A particle in a floor plan of twelve rectangles

· A B C D E
F G H · · ·
I J K L · ·

The columns are 2, 2, 1, 1, 4 and 2 wide, and the rows, from the top, 4, 3 and 3 high. Bound the lowest eigenvalue λ of the continuum −∇² in the lettered region, with ψ = 0 on its walls. Is the five-point finite-difference eigenvalue a bound here?

Bounds are rounded outwards (lower ones down, upper ones up). Gaps and percentages come from the printed bounds.

Enlarging the region lowers λ, so the enclosing 12×10 box gives λ ≥ π²(1/144 + 1/100) ≥ 0.1672. Rounding it into a disc of the same area 73 also lowers it (Faber–Krahn), so λ ≥ 2.4048²π/73 ≥ 0.2488. Along a wall-to-wall chord of length ℓ, the kinetic energy is at least π²/ℓ² per unit probability. Summed over the axis-parallel chords through a point, 1/ℓ² is 1/100 + 1/100 = 1/50 in A and B; 1/100 + 1/36 = 17/450 in J and K; 1/100 + 1/25 = 1/20 in G and H; 1/36 + 1/36 = 1/18 in I; 1/36 + 1/25 = 61/900 in F; 1/100 + 1/16 = 29/400 in C, D and E; and no less in L. So λ ≥ π²/50 ≥ 0.1973.

The inscribed 5×6 rectangle FGHIJK gives λ ≤ 61π²/900 ≤ 0.6690. A better trial state mixes the normalized ground states of four rectangles, each extended by zero: u₁ on FGHIJK (5×6, level 0.6690), u₂ on ABCDE (10×4, level 0.7156), u₃ on ABGHJK (3×10, level 1.196) and u₄ on IJKL (6×3, level 1.371). Where they overlap, (∫uᵢuⱼ, ∫∇uᵢ·∇uⱼ) is (0.536, 0.265) for u₁u₃; (0.570, 0.313) for u₁u₄; (0.141, 0.0279) for u₂u₃; (0.254, 0.0948) for u₃u₄. These are rounded to the safe side, and ψ = 10u₁ + 2u₂ + 2u₃ + u₄ has ∫ψ² ≥ 143.984 and ∫|∇ψ|² ≤ 93.3798, so λ ≤ 0.6486.

Hersch's method gives each shared edge its own number p, and adds p∫ψ² over that edge to the energy on one side and −p∫ψ² on the other, which changes nothing in total. Each rectangle then separates into intervals with these Robin coefficients at their ends (∞ at walls), and λ is at least the lowest rectangle's level. The table gives each interval's two coefficients and its ground state, with rounded constants and coordinates measured within the rectangle, and adds up the exact levels, each rounded down.

rectangle | x ends: ground state | y ends: ground state | level ≥
A | (∞, 0.01): sin(0.792x) | (−0.35, ∞): sinh(0.285(4−y)) | 0.626 − 0.082 = 0.544
B | (−0.01, 0.28): cos(0.495x + 0.020) | (0.38, ∞): sin(0.545(4−y)) | 0.244 + 0.296 = 0.540
C | (−0.28, 0.29): sinh(0.266(1−x) + 1.6) | (∞, ∞): sin(πy/4) | −0.071 + 0.616 = 0.545
D | (−0.29, 0.54): sinh(0.268(4−x) + 0.54) | (∞, ∞): sin(πy/4) | −0.072 + 0.616 = 0.544
E | (−0.54, ∞): sinh(0.247(2−x)) | (∞, ∞): sin(πy/4) | −0.061 + 0.616 = 0.555
F | (∞, −0.37): sin(0.430x) | (0.14, ∞): sin(0.600(3−y)) | 0.185 + 0.360 = 0.545
G | (0.37, 0.7): cos(0.662x − 0.51) | (0.05, 0.35): cos(0.325y − 0.15) | 0.437 + 0.105 = 0.542
H | (−0.7, ∞): sin(0.921(1−x)) | (−0.33, −0.38): cosh(0.535y − 0.72) | 0.847 − 0.287 = 0.560
I | (∞, −0.22): sin(0.613x) | (∞, −0.14): sin(0.415y) | 0.375 + 0.172 = 0.547
J | (0.22, 0.49): cos(0.552x − 0.38) | (∞, −0.05): sin(0.490y) | 0.305 + 0.239 = 0.544
K | (−0.49, 1.17): sin(0.295(1−x) + 0.25) | (∞, 0.33): sin(0.675y) | 0.086 + 0.455 = 0.541
L | (−1.17, ∞): sinh(0.726(1−x)) | (∞, ∞): sin(πy/3) | −0.528 + 1.096 = 0.568

Hence λ ≥ 0.540, set by B. Subdividing tightens this. Each row below uses the optimal p on its grid for the lower bound, and Rayleigh–Ritz with piecewise biquadratic functions for the upper one. Graded parts grow as 1:3:5:… from both ends.

parts per side | numbers p | functions | lower | upper | gap/upper | time
1 | 14 | 29 | 0.545 | 0.598 | 8.9% | 7 ms
2 equal | 76 | 153 | 0.563 | 0.591 | 4.7% | 20 ms
4 equal | 344 | 689 | 0.576 | 0.588 | 2.0% | 40 ms
8 equal | 1456 | 2913 | 0.5819 | 0.5870 | 0.87% | 0.1 s
8 graded | 1456 | 2913 | 0.5839 | 0.5865 | 0.44% | 0.1 s
16 graded | 5984 | 11969 | 0.58568 | 0.58639 | 0.12% | 0.7 s

The certificate's 0.540 closes 86% of the gap between Faber–Krahn's 0.2488 and the upper bound 0.58639.

On a box, the five-point Laplacian always underestimates λ. On this region it gives, in floating point:

spacing | inner points | eigenvalue | verdict
1/2 | 247 | 0.59204 | too high
1/3 | 589 | 0.59035 | too high
1/4 | 1077 | 0.58934 | too high
1/6 | 2491 | 0.58826 | too high
1/8 | 4489 | 0.58772 | too high
1/12 | 10237 | 0.58719 | too high

So it is not a lower bound here.